Raising a lower bound with T1 and T2 operators, a few at a time: 5 electrons in 5 orbitals of ON···H···H with H1 1.07 Å from N and 2.07 Å from H4

The reacting complex ON···H···H, with H1 1.07 Å from N and 2.07 Å from H4, in a straight line. Bond lengths in Å: N–O 1.20. We keep 5 electrons in 5 atom-centred combinations of ROHF/6-31G* orbitals of the doublet, and freeze the other 12. They are 1 = p(N), 2 = p(O), 3 = s(H1), 4 = sp(N→H1), 5 = s(H4).

Let a_p and b_p remove an up and a down electron from orbital p, and E_pq = a_p†a_q + b_p†b_q. Then H = Σ h_pq E_pq + ½ Σ (pq|rs) (E_pq E_rs − δ_qr E_ps) is defined by these rounded integrals, with h_pq = h_qp and (pq|rs) = (qp|rs) = (rs|pq). Any others are set to zero. That can drop small repulsion integrals, apart from their mean field, which we add to h. With that and the rounding, this H is only a model of the active space. Energies are in millihartree.
h11 = −2196, h22 = −1877, h33 = −1888, h44 = −2475, h55 = −1251, h12 = −145, h34 = −429, h35 = −50, h45 = 25
(11|11) = 739, (11|22) = 393, (11|33) = 397, (11|44) = 720, (11|55) = 167, (22|22) = 811, (22|33) = 268, (22|44) = 378, (22|55) = 140, (33|33) = 782, (33|44) = 515, (33|55) = 264, (44|44) = 952, (44|55) = 185, (55|55) = 637
(12|12) = 7, (13|13) = 5, (14|14) = 69, (34|34) = 17, (35|35) = 3
(11|12) = −11, (11|34) = −13, (11|35) = −7, (11|45) = 2, (22|12) = −13, (22|34) = −8, (22|45) = −2, (33|12) = −3, (33|34) = 37, (33|35) = −16, (33|45) = −6, (44|12) = −16, (44|34) = 6, (44|35) = −13, (44|45) = 2, (55|35) = −8, (55|45) = 10
(13|14) = 3, (14|15) = 2, (14|24) = −5, (34|35) = −3

E₀ is the lowest energy of this finite-basis H for 5 electrons with total spin 1/2. ⟨H⟩ is linear in the moments γ_pq = ⟨E_pq⟩ and Γ(pq|rs) = ⟨E_pq E_rs⟩ − δ_qr γ_ps, the spin-free one- and two-electron reduced density matrices (RDMs). As H is real, we can take the state to be real, with γ_pq = γ_qp and Γ(pq|rs) = Γ(rs|pq) = Γ(qp|sr). Minimizing ⟨H⟩ over all values of the moments that meet a chosen set of necessary conditions is a semidefinite program, and gives a lower bound (the variational 2-RDM method, or bootstrap).

Our operators are the excitations E_pq, the triplet excitations M_pq = √6 b_p†a_q, the singlet pairs S_pq = b_q a_p + b_p a_q, the triplet pairs T_pq = √6 a_q a_p, the hole pairs S† and T†, and c_p = √2 a_p and c†. The square roots only clear fractions. Averaging a state over all directions of its spin leaves γ and Γ unchanged, so we always do so, for trial states too. Then γ and Γ determine the averages of our operators' products, through ⟨a_p†a_q⟩ = γ_pq/2, ⟨a_p†b_r†b_s a_q⟩ = [2Γ(pq|rs) + Γ(ps|rq)]/6 and ⟨a_p†a_r†a_s a_q⟩ = [Γ(pq|rs) − Γ(ps|rq)]/6, and the same with a and b exchanged.

The N-representability conditions that we impose are:
- Sum rules, two for the number of electrons and one for the total spin: Σ γ_pp = 5, Σ_r Γ(pq|rr) = 4γ_pq and Σ Γ(pq|qp) = −4.
- The square O†O has ⟨O†O⟩ ≥ 0 for every real combination O of the operators in a chosen basis, so that their moment matrix ⟨A†B⟩ is positive semidefinite. It has a block for each type of operator, and the constant 1 counts as type E. Complete blocks give the P (S, T), Q (S†, T†) and G (E, M) conditions.

For a cubic operator O, the three-body terms cancel in the anticommutator {O†, O} = O†O + OO†, which we take as its square. So ⟨{O†, O}⟩ ≥ 0 is one more condition on the same moments (Erdahl). Cubic operators in the basis get blocks of their own, with entries ⟨{A†, B}⟩. The blocks Ec and Ma hold the products E_pq c_r (spin 1/2) and M_pq a_r (spin 3/2), and if complete they give the T2 condition. Sc and Ta hold S_pq c_r (spin 1/2) and T_pq a_r (spin 3/2), and give T1. Not all are independent, as S_pq c_r + S_qr c_p + S_rp c_q = 0.

This H is small enough to diagonalize, so we do that first. To make a trial state, we take the main kets of the exact lowest state, and optimize and round their amplitudes. This trial state, which we don't normalize, gives an upper bound. In its kets, pq creates the singlet pair a_p†b_q† + a_q†b_p†, pp creates a_p†b_p†, and a lone p creates a_p†.
ψ = 200|12 34 5⟩ + 200|12 44 5⟩ + 168|22 44 5⟩ + 143|22 34 5⟩ + 126|12 33 5⟩ + 95|11 34 5⟩ + 89|11 44 5⟩ + 82|22 33 5⟩ + 68|11 33 5⟩ + 26|12 44 3⟩ − 25|12 33 4⟩ + 23|22 44 3⟩ − 19|22 33 4⟩ + 12|14 23 5⟩ − 11|11 33 4⟩ + 11|11 44 3⟩ − 11|12 55 4⟩ − 10|11 22 5⟩ − 7|11 55 4⟩ − 7|12 55 3⟩ − 7|22 55 4⟩ − 5|11 55 3⟩ − 4|22 55 3⟩ − 3|12 35 4⟩ − 2|14 33 2⟩ − 2|22 35 4⟩
Its energy is U ≈ −7223.205, and its correlation energy, counted from the determinant of its most occupied natural orbitals, is 66. The orbitals hold 0.88, 1.12, 0.81, 1.20 and 0.99 electrons. By the gap we mean U minus the lower bound, and by a gain or loss a rise or fall of the lower bound. We also use E₀ to judge our progress and decide when to stop.

We start with every linear and quadratic operator in the basis. The bound is then −7226.22.

At each step we look for single operators or small groups that would rule out the current minimizer, and shortlist them, mainly by cheap estimates that use ψ. We try each candidate by solving again, and keep the one that raises the bound most per operator. Those that we show or work through are picked afterwards: the winner, and a sample that favours large gains and violations. Choices are made before rounding, and ties or very near ties are broken arbitrarily. Gains, losses and computed bounds follow from the rounded gaps, so a very small gain or loss shows as zero. Moments, matrix entries, weights and other diagnostics are each rounded from unrounded values, so they can disagree in the last digits, or show as zero when small. Numbers are computed in floating point unless they are called proved. Proved bounds are rounded outwards, and the windows between them come from the printed numbers, as do percentages. By the minimizer we mean the optimal moments, taken near their analytic centre if they aren't unique.

In tables, O combines the new operators, and perhaps some already in the basis, so that its square has a negative average at the minimizer.

Steps 1 and 2, showing only what we keep:
step | gap | add | O | ⟨{O†, O}⟩ | in ψ | gain
1 | 3.01 | S22c1, S44c2 | S22c1 + 0.06 S44c2 | −0.0081 | 0.0039 | 0.33
2 | 2.681 | T34a5 | T34a5 | −0.045 | 0.0031 | 0.179

The dual solution is a certificate: it writes ⟨H⟩ as the bound plus nonnegative terms, such as weighted squares. A term's slack is its value in ψ, so the slacks add up to the gap and show where the bound, or ψ, falls short. In a tight certificate, an operator's square can therefore have a large weight only if the operator nearly annihilates ψ. A certificate's split into squares isn't unique, so squares that we quote in different places can come from different splits. If a square averages to −v at the minimizer, forcing it up to zero should raise the bound by about kv²/2, where k is its stiffness. A new operator often gains more than that, since it allows other squares too. One extra solve gives the stiffness of every square: 1/k = gᵀ(∇²Φ)⁻¹g, where g is the gradient of that average with respect to the independent moments, and Φ = −μ Σ log det is the interior-point solver's barrier, summed over the blocks and scalar inequalities, at the central path's point with μ = gap/200.

Step 3. The gap is 2.502. We try 27 candidates, and show 7.
Terms with most slack, taking at most one from each block: the square of E41 + 0.97 E32 − 0.94 E14 − 0.91 E23 + … with weight 16 has 0.8; the square of M44 + 0.73 M34 − 0.72 M43 − 0.21 M33 + … with weight 61 has 0.27.
The off-diagonal moments that lower the minimizer's energy most, relative to ψ, are Γ(14|41) = −0.559 (−0.550 in ψ; coefficient 69 in ⟨H⟩, counting every term with this moment), Γ(14|14) = −0.015 (−0.009 in ψ; coefficient 69 in ⟨H⟩), γ35 = 0.103 (0.099 in ψ; coefficient −100 in ⟨H⟩) and Γ(33|34) = 0.3603 (0.3637 in ψ; coefficient 74 in ⟨H⟩).
add | lowest eigenvector of the enlarged matrix | eigenvalue −v | eigenvector's square in ψ | k | kv²/2 | gain
M11a2, M13a4, M32a4, M41a3, M42a4 | M11a2 + 0.2 M42a4 + 0.2 M13a4 − 0.1 M41a3 + … | −0.0093 | 0.0021 | 9300 | 0.40 | 0.282
M11a3, M34a5, M41a2, M43a4 | 0.9 M43a4 + 0.4 M41a2 − 0.1 M34a5 + 0.05 M11a3 | −0.0045 | 0.0037 | 25000 | 0.25 | 0.180
S11c5, S15c2, S22c5, S25c1 | 0.7 S15c2 + 0.4 S22c5 − 0.4 S11c5 − 0.4 S25c1 | −0.029 | 0.0070 | 7.0 | 0.003 | 0.007
S13c4 | S22c1 + 0.08 S13c4 + 0.07 S44c2 | −0.0013 | 0.00088 | 92000 | 0.078 | 0.087
S13c4, S13c5, S14c3, S23c4, S33c2 | 0.7 S14c3 − 0.5 S13c4 + 0.3 S44c2 + 0.3 S23c4 + … | −0.014 | 0.0033 | 4100 | 0.40 | 0.702
S24c3 | S22c1 − 0.04 S24c3 + … | −0.0012 | 0.0012 | 32000 | 0.023 | 0.049
T12a4 | 0.7 T12a4 + 0.7 T34a5 | −0.0049 | 0.0015 | 650 | 0.008 | 0.007
We keep S13c4, S13c5, S14c3, S23c4 and S33c2. The new certificate has S33c2 in the square of S14c3 − 0.59 S13c4 − 0.39 S22c1 − 0.23 S33c2 + …, with weight 33.

Step 4. The gap is 1.800. We try 29 candidates, and show 6.
Off the diagonal, the energy is lowered most by γ35 = 0.104 (0.099 in ψ; coefficient −100 in ⟨H⟩), Γ(14|14) = −0.015 (−0.009 in ψ; coefficient 69 in ⟨H⟩), Γ(12|44) = 1.065 (1.057 in ψ; coefficient −32 in ⟨H⟩) and Γ(14|41) = −0.5527 (−0.5495 in ψ; coefficient 69 in ⟨H⟩).
The minimizer has Γ(14|23) = 0.017 (0.009 in ψ; coefficient 0 in ⟨H⟩). For A = S11c2, B = S14c3 and C = S33c2,
⟨{A†, A}⟩ = 8 − 8γ11 − 4γ22 + 4Γ(11|11) + 4Γ(11|22) = 0.0013
⟨{A†, B}⟩ = 2Γ(14|23) = 0.0350, ⟨{B†, B}⟩ = 4 − 2γ11 − 2γ33 − 2γ44 + Γ(11|33) + 2Γ(11|44) + 2Γ(14|41) + Γ(33|44) = 0.490
⟨{A†, C}⟩ = 4Γ(13|13) = −0.030, ⟨{B†, C}⟩ = −2Γ(12|43) − 2Γ(13|42) = −0.75, ⟨{C†, C}⟩ = 8 − 4γ22 − 8γ33 + 4Γ(22|33) + 4Γ(33|33) = 1.50
So O = A − 0.2B − 0.07C has ⟨{O†, O}⟩ = −0.0026, against 0.0033 in ψ.
Adding S11c2 would give the enlarged matrix the lowest eigenvalue −0.0051, whose eigenvector's square has stiffness 7100, which suggests a gain of 0.092. It gains 0.105.
Other candidates:
add | eigenvector | −v | in ψ | k | kv²/2 | gain
S14c5 | 0.8 S14c3 − 0.5 S13c4 + 0.3 S44c2 − 0.06 S14c5 + … | −0.0035 | 0.0019 | 24000 | 0.15 | 0.163
S44c1 | S22c1 + 0.2 S44c2 + 0.2 S14c3 − 0.1 S44c1 + … | −0.0033 | 0.0026 | 25000 | 0.14 | 0.170
S45c2 | 0.5 S22c1 − 0.5 S44c2 − 0.5 S23c4 − 0.1 S45c2 + … | −0.0018 | 0.0033 | 5100 | 0.008 | 0.017
T12a3 | 0.7 T34a5 + 0.7 T12a3 | −0.0087 | 0.0017 | 720 | 0.027 | 0.021
T12a5 | 0.9 T34a5 − 0.3 T12a5 | −0.00035 | 0.0020 | 7400 | <0.001 | 0.003
We keep S44c1, which takes three electrons from p(N) and sp(N→H1).

Step 5. The gap is 1.630. We try 28 candidates, and show 8.
Slack in each block or other part of the certificate, leaving out any that rounds to zero: E 0.78, M 0.25, S 0.05, S† 0.07, T 0.19, T† 0.02, Sc 0.25, Ta 0.02.
For A = S11c2, B = S22c1, C = S44c2 and D = S33c2,
⟨{A†, A}⟩ = 8 − 8γ11 − 4γ22 + 4Γ(11|11) + 4Γ(11|22) = 0.0011
⟨{A†, B}⟩ = 4γ12 − 4Γ(11|12) − 4Γ(12|22) = −0.0013, ⟨{B†, B}⟩ = 8 − 4γ11 − 8γ22 + 4Γ(11|22) + 4Γ(22|22) = 0.0034
⟨{A†, C}⟩ = 4Γ(14|14) = −0.049, ⟨{B†, C}⟩ = −4Γ(14|24) = −0.050, ⟨{C†, C}⟩ = 8 − 4γ22 − 8γ44 + 4Γ(22|44) + 4Γ(44|44) = 1.93
⟨{A†, D}⟩ = 4Γ(13|13) = −0.020, ⟨{B†, D}⟩ = −4Γ(13|23) = −0.028, ⟨{C†, D}⟩ = 4Γ(34|34) = 1.48, ⟨{D†, D}⟩ = 8 − 4γ22 − 8γ33 + 4Γ(22|33) + 4Γ(33|33) = 1.50
So O = A + 0.6B + 0.1C − 0.06D has ⟨{O†, O}⟩ = −0.0037, against 0.0014 in ψ.
Adding S11c2 would give eigenvalue −0.0047 and stiffness 6300, so we expect 0.070. It gains 0.072.
Other candidates:
add | eigenvector | −v | in ψ | k | kv²/2 | gain
M21a2, M31a3, M32a4 | M21a2 − 0.1 M31a3 + 0.06 M32a4 | −0.0054 | 0.0015 | 7500 | 0.11 | 0.084
S14c5 | 0.8 S14c3 − 0.5 S13c4 + 0.3 S44c2 − 0.07 S14c5 + … | −0.0038 | 0.0023 | 24000 | 0.17 | 0.188
S25c3 | 0.7 S22c1 + 0.6 S14c3 − 0.3 S13c4 + 0.04 S25c3 + … | −0.0014 | 0.0031 | 14000 | 0.014 | 0.029
S33c1 | 0.5 S14c3 − 0.4 S22c1 + 0.4 S23c4 + 0.3 S33c1 + … | −0.0017 | 0.0023 | 3000 | 0.004 | 0.012
S35c2 | 0.6 S22c1 − 0.6 S14c3 + 0.3 S13c4 − 0.04 S35c2 + … | −0.0013 | 0.0015 | 17000 | 0.014 | 0.044
S45c2 | 0.5 S22c1 − 0.5 S44c2 + 0.4 S33c2 − 0.1 S45c2 + … | −0.0017 | 0.0030 | 5400 | 0.008 | 0.018
T12a3 | 0.7 T34a5 + 0.7 T12a3 | −0.0054 | 0.0017 | 750 | 0.011 | 0.012
We keep S14c5, which takes three electrons from p(N), sp(N→H1) and s(H4).

Step 6. The gap is 1.442. We try 26 candidates, and show 9.
Terms with most slack: the square of E11 + 0.42 E21 − 0.28 E12 − 0.68 + … with weight 202 has 0.27; the square of T34 − 0.14 T12 + 0.1 T45 + 0.04 T35 with weight 82 has 0.17.
(a) For A = S11c2, B = S22c1 and C = S44c2,
⟨{A†, A}⟩ = 8 − 8γ11 − 4γ22 + 4Γ(11|11) + 4Γ(11|22) = 0.0009
⟨{A†, B}⟩ = 4γ12 − 4Γ(11|12) − 4Γ(12|22) = −0.0026, ⟨{B†, B}⟩ = 8 − 4γ11 − 8γ22 + 4Γ(11|22) + 4Γ(22|22) = 0.004
⟨{A†, C}⟩ = 4Γ(14|14) = −0.052, ⟨{B†, C}⟩ = −4Γ(14|24) = −0.05, ⟨{C†, C}⟩ = 8 − 4γ22 − 8γ44 + 4Γ(22|44) + 4Γ(44|44) = 1.93
So O = A + 0.7B + 0.04C has ⟨{O†, O}⟩ = −0.0047, against 0.0010 in ψ.
Adding S11c2 would give eigenvalue −0.0065 and stiffness 6100, so we expect 0.13. It gains 0.133.
(b) The minimizer has Γ(35|53) = −0.365 (−0.386 in ψ; coefficient 3 in ⟨H⟩) and Γ(14|25) = −0.007 (0.000 in ψ; coefficient 0 in ⟨H⟩). For A = T34a5 and B = T12a3,
⟨{A†, A}⟩ = 6 − 3γ33 − 3γ44 − 3γ55 + Γ(33|44) + Γ(33|55) − Γ(34|43) − Γ(35|53) + Γ(44|55) − Γ(45|54) = 0
⟨{A†, B}⟩ = Γ(14|25) − Γ(15|24) = −0.008, ⟨{B†, B}⟩ = 6 − 3γ11 − 3γ22 − 3γ33 + Γ(11|22) + Γ(11|33) − Γ(12|21) − Γ(13|31) + Γ(22|33) − Γ(23|32) = 0.001
So O = A + 0.9B has ⟨{O†, O}⟩ = −0.014, against 0.0031 in ψ.
Adding T12a3 would give eigenvalue −0.0075 and stiffness 610, so we expect 0.017. It gains 0.017.
(c) The minimizer has Γ(11|44) = 1.021 (1.026 in ψ) and Γ(14|41) = −0.5522 (−0.5495 in ψ; coefficient 69 in ⟨H⟩). For A = S14c2 and B = S24c1,
⟨{A†, A}⟩ = 4 − 2γ11 − 2γ22 − 2γ44 + Γ(11|22) + 2Γ(11|44) + 2Γ(14|41) + Γ(22|44) = 0.6272
⟨{A†, B}⟩ = −2 + γ11 + γ22 + γ44 − Γ(11|44) + Γ(12|21) − Γ(14|41) − Γ(22|44) − Γ(24|42) = 0.7100, ⟨{B†, B}⟩ = 4 − 2γ11 − 2γ22 − 2γ44 + Γ(11|22) + Γ(11|44) + 2Γ(22|44) + 2Γ(24|42) = 0.795
So O = A − 0.9B has ⟨{O†, O}⟩ = −0.0069, against 0.0054 in ψ.
Adding S14c2 and S24c1 would give eigenvalue −0.0038 and stiffness 5400, so we expect 0.039. They gain 0.037, though neither helps alone.
Gains from other candidates: M31a2 and M41a2 → 0.028; M31a2, M41a2 and M51a2 → 0.046; S24c3 → 0.076; S25c4 and S35c1 → 0.092; S45c2 and S55c2 → 0.041; T12a4 → 0.001.
We keep S11c2, which takes three electrons from p(N) and p(O).

Step 7. The gap is 1.309. We try 24 candidates, and show 6.
Off the diagonal, the energy is lowered most by γ35 = 0.105 (0.099 in ψ; coefficient −100 in ⟨H⟩), Γ(14|41) = −0.5521 (−0.5495 in ψ; coefficient 69 in ⟨H⟩), Γ(33|34) = 0.3614 (0.3637 in ψ; coefficient 74 in ⟨H⟩) and Γ(35|44) = 0.140 (0.133 in ψ; coefficient −26 in ⟨H⟩).
Gains from some candidates: M31a2 and M41a2 → 0.014; S24c3 → 0.018; S25c4 → 0.056; S33c1 → 0.034; S35c1 → 0.026; T12a3 → 0.030.
A larger group can help where its members can't. So when progress is slow, we may also add many of a block's operators at once, and repeatedly drop those that the certificate needs least. Of the groups along the way that are small enough for one step (never over 14) and keep over 15% of the gain that the pruning starts with, we take the one that gains most per operator. Blocks that are hardly violated or lack fewer than four operators are left out. A dash means that the operators added gain too little to be worth pruning, or that pruning left no such group. In block Ec the pruning starts from only 64 of the missing operators.
block | lowest eigenvalue if complete | missing operators | gain from all | group left by pruning | its gain | per operator
Ec | −0.043 | 125 | 1.146 | E11c1, E12c1, E12c2, E21c2, E22c1, E32c3, E32c4, E33c1, E33c2, E34c2, E35c2, E41c4, E42c3, E45c2 | 0.095 | 0.0068
Ma | −0.020 | 50 | 0.802 | M11a3, M12a3, M21a3, M21a4, M22a4, M34a5, M43a4, M53a5 | 0.248 | 0.031
Sc | −0.034 | 40 | 1.002 | S33c1, S35c1, S45c1 | 0.319 | 0.106
Ta | −0.015 | 9 | 0.229 | T12a3, T12a4, T13a4, T13a5, T14a5, T23a5, T24a5 | 0.182 | 0.026
We keep S33c1, S35c1 and S45c1.

Step 8. The gap is 0.990. We try 22 candidates, and show 9.
Terms with most slack: the square of E11 + 0.42 E21 + 0.38 E44 − 1.06 + … with weight 228 has 0.23; the square of T34 − 0.4 T12 + 0.09 T45 + 0.05 T35 with weight 80 has 0.13.
The minimizer has Γ(35|53) = −0.372 (−0.386 in ψ; coefficient 3 in ⟨H⟩) and Γ(14|25) = −0.005 (0.000 in ψ; coefficient 0 in ⟨H⟩). For A = T34a5 and B = T12a3,
⟨{A†, A}⟩ = 6 − 3γ33 − 3γ44 − 3γ55 + Γ(33|44) + Γ(33|55) − Γ(34|43) − Γ(35|53) + Γ(44|55) − Γ(45|54) = 0
⟨{A†, B}⟩ = Γ(14|25) − Γ(15|24) = −0.009, ⟨{B†, B}⟩ = 6 − 3γ11 − 3γ22 − 3γ33 + Γ(11|22) + Γ(11|33) − Γ(12|21) − Γ(13|31) + Γ(22|33) − Γ(23|32) = 0.001
So O = A + 0.9B has ⟨{O†, O}⟩ = −0.015, against 0.0031 in ψ.
Adding T12a3 would give eigenvalue −0.0084 and stiffness 500, so we expect 0.018. It gains 0.012.
Other candidates:
add | eigenvector | −v | in ψ | k | kv²/2 | gain
M22a4, M31a2 | M31a2 − 0.016 M22a4 | −0.00089 | 0.0012 | 31000 | 0.012 | 0.013
M31a2, M41a2 | 0.8 M31a2 − 0.5 M41a2 | −0.0033 | 0.0016 | 4300 | 0.023 | 0.027
S23c5 | 0.5 S13c4 + 0.4 S44c2 − 0.4 S33c2 + 0.1 S23c5 + … | −0.0032 | 0.0055 | 2800 | 0.014 | 0.033
S24c3 | 0.5 S24c3 − 0.4 S23c4 − 0.4 S14c3 + 0.3 S44c2 + … | −0.0035 | 0.0026 | 1600 | 0.010 | 0.037
S25c4 | 0.6 S22c1 − 0.4 S11c2 + 0.4 S33c2 + 0.08 S25c4 + … | −0.0013 | 0.0017 | 14000 | 0.012 | 0.029
S35c2 | 0.5 S11c2 − 0.4 S44c2 − 0.4 S14c3 + 0.03 S35c2 + … | −0.00037 | 0.0036 | 15000 | 0.001 | 0.005
S45c2 | 0.5 S44c2 − 0.5 S33c2 − 0.4 S33c1 + 0.2 S45c2 + … | −0.0050 | 0.0023 | 3000 | 0.038 | 0.058
T12a3, T12a4, T12a5 | 0.6 T12a3 + 0.5 T34a5 + 0.5 T12a4 + 0.3 T12a5 | −0.014 | 0.0018 | 960 | 0.094 | 0.085
We keep S45c2, which takes three electrons from p(O), sp(N→H1) and s(H4).

Step 9. The gap is 0.932. We try 22 candidates, and show 8.
Slack by part: E 0.42, M 0.15, S 0.03, S† 0.02, T 0.13, Sc 0.16, Ta 0.02.
The minimizer has Γ(13|31) = −0.320 (−0.328 in ψ; coefficient 5 in ⟨H⟩). For A = M31a2 and B = M41a2,
⟨{A†, A}⟩ = 3γ33 + Γ(11|22) − 2Γ(11|33) − Γ(12|21) − Γ(13|31) − 2Γ(22|33) − Γ(23|32) = −0.0002
⟨{A†, B}⟩ = 3γ34 − 2Γ(11|34) − Γ(13|41) − 2Γ(22|34) − Γ(23|42) = 0.0051, ⟨{B†, B}⟩ = 3γ44 + Γ(11|22) − 2Γ(11|44) − Γ(12|21) − Γ(14|41) − 2Γ(22|44) − Γ(24|42) = 0.005
So O = A − 0.6B has ⟨{O†, O}⟩ = −0.0045, against 0.0022 in ψ.
Adding M31a2 and M41a2 would give eigenvalue −0.0033 and stiffness 4500, so we expect 0.025. They gain 0.024, and separately they gain 0.000 and 0.000.
Other candidates:
add | eigenvector | −v | in ψ | k | kv²/2 | gain
M31a2, M41a2, M51a2 | 0.6 M41a2 − 0.6 M31a2 + 0.4 M51a2 | −0.0059 | 0.0018 | 950 | 0.017 | 0.038
S24c3 | 0.5 S24c3 − 0.4 S23c4 + 0.4 S44c2 − 0.3 S33c2 + … | −0.0042 | 0.0023 | 1500 | 0.013 | 0.030
S24c5 | 0.7 S22c1 − 0.4 S11c2 − 0.3 S33c1 − 0.07 S24c5 + … | −0.00079 | 0.00087 | 50000 | 0.016 | 0.021
S34c2 | 0.5 S23c4 − 0.4 S44c2 + 0.4 S34c2 + 0.4 S33c2 + … | −0.0028 | 0.0011 | 4700 | 0.018 | 0.030
T12a3 | 0.7 T34a5 + 0.7 T12a3 | −0.0058 | 0.0017 | 660 | 0.011 | 0.010
T12a3, T12a4 | 0.6 T34a5 + 0.6 T12a4 + 0.5 T12a3 | −0.011 | 0.0013 | 1000 | 0.061 | 0.046
T12a4 | 0.7 T34a5 + 0.7 T12a4 | −0.0067 | 0.0016 | 730 | 0.016 | 0.014
We keep S24c3, which takes three electrons from p(O), s(H1) and sp(N→H1).

Step 10. The gap is 0.902. We try 22 candidates, and show 7.
The minimizer has Γ(35|53) = −0.372 (−0.386 in ψ; coefficient 3 in ⟨H⟩). For A = T34a5 and B = T12a5,
⟨{A†, A}⟩ = 6 − 3γ33 − 3γ44 − 3γ55 + Γ(33|44) + Γ(33|55) − Γ(34|43) − Γ(35|53) + Γ(44|55) − Γ(45|54) = 0
⟨{A†, B}⟩ = Γ(13|24) − Γ(14|23) = 0.0023, ⟨{B†, B}⟩ = 6 − 3γ11 − 3γ22 − 3γ55 + Γ(11|22) + Γ(11|55) − Γ(12|21) − Γ(15|51) + Γ(22|55) − Γ(25|52) = 0.007
So O = A − 0.3B has ⟨{O†, O}⟩ = −0.00075, against 0.0022 in ψ.
Adding T12a5 would give eigenvalue −0.00070 and stiffness 17000, so we expect 0.004. It gains 0.006.
Other candidates:
add | eigenvector | −v | in ψ | k | kv²/2 | gain
M31a2, M41a2 | 0.8 M31a2 − 0.5 M41a2 | −0.0025 | 0.0016 | 4700 | 0.015 | 0.015
M31a2, M41a2, M51a2 | 0.8 M31a2 − 0.5 M41a2 − 0.4 M51a2 | −0.0049 | 0.0017 | 1800 | 0.022 | 0.032
S25c3 | 0.8 S23c4 − 0.5 S24c3 + 0.3 S22c1 − 0.1 S25c3 + … | −0.0018 | 0.0019 | 5200 | 0.008 | 0.029
S35c2 | 0.6 S44c2 − 0.5 S33c2 + 0.4 S23c4 + 0.05 S35c2 + … | −0.00069 | 0.0010 | 41000 | 0.010 | 0.019
S55c1 | 0.6 S22c1 + 0.4 S55c1 + 0.4 S23c4 + 0.3 S11c2 + … | −0.0011 | 0.00093 | 4400 | 0.003 | 0.008
T12a3, T12a4 | 0.6 T34a5 + 0.6 T12a4 + 0.5 T12a3 | −0.010 | 0.0012 | 980 | 0.049 | 0.053
We keep S25c3, which takes three electrons from p(O), s(H1) and s(H4).

Step 11. The gap is 0.873. We try 22 candidates, and show 9.
The minimizer has Γ(35|53) = −0.370 (−0.386 in ψ; coefficient 3 in ⟨H⟩) and Γ(14|25) = −0.003 (0.000 in ψ; coefficient 0 in ⟨H⟩). For A = T34a5, B = T12a3 and C = T12a4,
⟨{A†, A}⟩ = 6 − 3γ33 − 3γ44 − 3γ55 + Γ(33|44) + Γ(33|55) − Γ(34|43) − Γ(35|53) + Γ(44|55) − Γ(45|54) = 0
⟨{A†, B}⟩ = Γ(14|25) − Γ(15|24) = −0.005, ⟨{B†, B}⟩ = 6 − 3γ11 − 3γ22 − 3γ33 + Γ(11|22) + Γ(11|33) − Γ(12|21) − Γ(13|31) + Γ(22|33) − Γ(23|32) = 0.002
⟨{A†, C}⟩ = −Γ(13|25) + Γ(15|23) = −0.004, ⟨{B†, C}⟩ = −3γ34 + Γ(11|34) − Γ(13|41) + Γ(22|34) − Γ(23|42) = −0.004, ⟨{C†, C}⟩ = 6 − 3γ11 − 3γ22 − 3γ44 + Γ(11|22) + Γ(11|44) − Γ(12|21) − Γ(14|41) + Γ(22|44) − Γ(24|42) = 0
So O = A + 0.9B + 0.9C has ⟨{O†, O}⟩ = −0.021, against 0.0031 in ψ.
Adding T12a3 and T12a4 would give eigenvalue −0.0080 and stiffness 1100, so we expect 0.035. They gain 0.045, and separately they gain 0.014 and 0.007.
Other candidates:
add | eigenvector | −v | in ψ | k | kv²/2 | gain
M11a4, M31a2 | M31a2 + 0.016 M11a4 | −0.00077 | 0.0012 | 36000 | 0.011 | 0.009
M31a2 | M31a2 | −0.00019 | 0.0016 | 35000 | 0.001 | 0.000
M31a2, M41a2, M51a2 | 0.7 M31a2 − 0.5 M41a2 − 0.5 M51a2 | −0.0063 | 0.0018 | 2100 | 0.042 | 0.050
S24c5 | 0.7 S23c4 − 0.5 S24c3 − 0.4 S22c1 + 0.09 S24c5 + … | −0.0014 | 0.0013 | 13000 | 0.013 | 0.032
S25c4 | 0.7 S23c4 − 0.5 S24c3 − 0.4 S22c1 − 0.09 S25c4 + … | −0.0014 | 0.0013 | 14000 | 0.014 | 0.032
S35c4, S44c5, S55c3 | S55c3 − 0.2 S35c4 − 0.06 S44c5 | −0.0019 | 0.00031 | 19000 | 0.034 | 0.025
S55c2 | 0.5 S22c1 + 0.4 S44c2 + 0.4 S24c3 − 0.3 S55c2 + … | −0.00032 | 0.00085 | 18000 | 0.001 | 0.004
T12a3 | 0.8 T34a5 + 0.6 T12a3 | −0.0042 | 0.0018 | 1200 | 0.011 | 0.014
We keep S24c5, which takes three electrons from p(O), sp(N→H1) and s(H4).

Step 12. The gap is 0.841. We try 32 candidates, and show 7.
Gains from some candidates: E51c1, E51c2 and E52c1 → 0.006; M22a4 and M31a2 → 0.008; M31a2, M41a2 and M51a2 → 0.064; S23c5 → 0.020; S33c5, S35c4 and S55c3 → 0.038; T12a3 and T12a4 → 0.043; T12a4 → 0.007.
We again add many operators at once and prune them. In block Ec the pruning starts from only 64 of the missing operators.
block | lowest eigenvalue if complete | missing operators | gain from all | group left by pruning | its gain | per operator
Ec | −0.016 | 125 | 0.678 | E11c4, E11c5, E15c1, E22c5, E25c2, E31c1, E32c1, E32c2, E34c3, E35c3, E42c1, E45c4, E55c4 | 0.075 | 0.0058
Ma | −0.016 | 50 | 0.434 | M11a3, M12a3, M21a3, M21a4, M31a2, M33a4, M34a5, M41a2, M43a4, M44a5, M51a2, M53a4, M54a5 | 0.313 | 0.024
Sc | −0.029 | 33 | 0.534 | S11c3, S11c4, S22c3, S22c4, S22c5, S23c1, S24c1, S33c4, S35c4, S44c3, S44c5 | 0.264 | 0.024
Ta | −0.0065 | 9 | 0.054 | – | – | –
We keep M11a3, M12a3, M21a3, M21a4, M31a2, M33a4, M34a5, M41a2, M43a4, M44a5, M51a2, M53a4 and M54a5.

Steps 13 to 17, showing only what we keep:
step | gap | add | O | ⟨{O†, O}⟩ | in ψ | gain
13 | 0.528 | M12a4 | M41a2 + 0.4 M21a3 + 0.38 M21a4 + 0.36 M12a4 + 0.3 M12a3 − 0.11 M11a3 | −0.00024 | 0.00046 | 0.023
14 | 0.505 | S23c5 | (no short one found with round coefficients and a sizeable violation) | – | – | 0.022
15 | 0.483 | M22a4 | M21a3 − 0.9 M12a4 + 0.67 M12a3 − 0.51 M21a4 − 0.51 M22a4 + 0.02 M54a5 | −0.00076 | 0.0030 | 0.016
16 | 0.467 | M53a5 | (no short one found with round coefficients and a sizeable violation) | – | – | 0.019
17 | 0.448 | M33a5 | (no short one found with round coefficients and a sizeable violation) | – | – | 0.021

Step 18. The gap is 0.427. We try 26 candidates, and show 6.
Slack by part: E 0.143, M 0.024, S 0.052, S† 0.035, Ma 0.063, Sc 0.110.
Terms with most slack: the square of E11 + 0.96 E44 − 0.38 E43 − 2.2 + … with weight 195 has 0.09; the square of S33c1 − 0.82 S44c1 + 0.75 S23c4 − 0.64 S13c4 + … with weight 25 has 0.05.
Gains from some candidates: M11a4 → 0.006; M21a5 → 0.007; M43a5 → 0.005; S55c1 → 0.005; T12a3, T12a4 and T12a5 → 0.005; T12a4 and T12a5 → 0.002.
We again add many operators at once and prune them. In block Ec the pruning starts from only 64 of the missing operators.
block | lowest eigenvalue if complete | missing operators | gain from all | group left by pruning | its gain | per operator
Ec | −0.0051 | 125 | 0.271 | – | – | –
Ma | −0.0031 | 33 | 0.036 | M11a5, M22a5 | 0.014 | 0.0070
Sc | −0.0056 | 32 | 0.138 | S11c4, S24c1, S35c4, S44c3, S45c3, S55c1, S55c3 | 0.058 | 0.0083
Ta | −0.0016 | 9 | 0.005 | – | – | –
We keep S11c4, S24c1, S35c4, S44c3, S45c3, S55c1 and S55c3.

Steps 19 to 22, showing only what we keep:
step | gap | add | O | ⟨{O†, O}⟩ | in ψ | gain
19 | 0.369 | S12c4 | S55c3 − 0.97 S44c3 + 0.81 S24c1 + 0.41 S12c4 − 0.18 S45c3 − 0.16 S35c4 | −0.00010 | 0.0013 | 0.014
20 | 0.355 | S22c4 | (no short one found with round coefficients and a sizeable violation) | – | – | 0.009
21 | 0.346 | M11a5, M22a5 | M33a5 + 0.98 M44a5 + 0.61 M11a5 + 0.61 M22a5 + 0.09 M54a5 − 0.052 M53a5 | −0.00013 | 0.0025 | 0.015
22 | 0.331 | M12a5 | M12a4 + 0.62 M21a4 − 0.29 M11a3 + 0.215 M22a4 − 0.11 M12a3 + 0.07 M12a5 | −0.00025 | 0.00058 | 0.004

At steps 9, 20 and 22 we also tried adding many operators at once and pruning them, but got no better small group. With 48 operators added, the bound is −7223.532 and the gap is 0.327. We stop here, after trying one more step and undoing it, because its best candidate, S11c3, S11c5, S15c2, S22c3, S23c1, S25c1, S33c4, S44c5 and S55c4, found by adding many operators at once and pruning them, would gain 0.035, which is only 0.0039 per operator.

To judge what completing one block would gain, we can add up kv²/2 over the negative eigenvectors that it would have at the last minimizer:
block | lowest eigenvalue | Σ kv²/2 | gain
Ec | −0.0032 | 0.18 | 0.178
Ma | −0.00053 | 0.002 | 0.006
Sc | −0.0046 | 0.011 | 0.049
Ta | −0.00010 | <0.001 | 0.000
Completing every cubic block would leave a gap of 0.145.

The sum-of-squares certificate for the conditions that we chose, rounded to rational numbers and verified in exact arithmetic, proves E₀ ≥ −7223.532. These are some of its main squares:
weight | operator | slack
85 | M43a4 − 0.41 M33a4 + 0.35 M21a4 + 0.23 M12a4 + … | 0.028
51 | S22c1 − 0.57 S14c3 − 0.44 S23c4 + 0.38 S13c4 + … | 0.024
35 | S33c1 − 0.86 S44c1 − 0.51 S55c1 + 0.47 S23c4 + … | 0.034
33 | S44c3 − 0.95 S55c3 − 0.63 S24c1 − 0.35 S12c4 + … | 0.009
19 | S44c2 − 0.85 S33c2 + 0.58 S24c3 + 0.56 S14c3 + … | 0.019
18 | M21a3 + 0.79 M12a3 − 0.76 M33a4 + 0.35 M44a5 + … | 0.016
To see why S44c1 and S33c1 go together, note that (S44c1)†|12 33 5⟩ = (S33c1)†|12 44 5⟩. These kets have amplitudes 126 and 200 in ψ, so they cancel in the adjoint of S44c1 − 0.63 S33c1. Its square averages to 0.39 in ψ, against 1.5 for S44c1 alone.
Note that S24c1|12 34 5⟩ = −0.5 S12c4|12 34 5⟩ and S24c1|14 23 5⟩ = −0.5 S12c4|12 34 5⟩. In ψ, |12 34 5⟩ and |14 23 5⟩ have amplitudes 200 and 12, so they cancel in S24c1 + 0.53 S12c4. Its square averages to 0.0015 in ψ, against 0.79 for S24c1 alone.
Note that S33c2|12 33 5⟩ = S44c2|12 44 5⟩. These kets have amplitudes 126 and 200 in ψ, so they cancel in S33c2 − 0.63 S44c2. Its square averages to 0.40 in ψ, against 1.5 for S33c2 alone.

With the trial state, we have proved −7223.532 ≤ E₀ ≤ −7223.204, a window of 0.328, or 0.50% of ψ's correlation energy. Our earlier diagonalization gave E₀ ≈ −7223.265, so the lower bound is off by 0.267 and the upper by 0.061.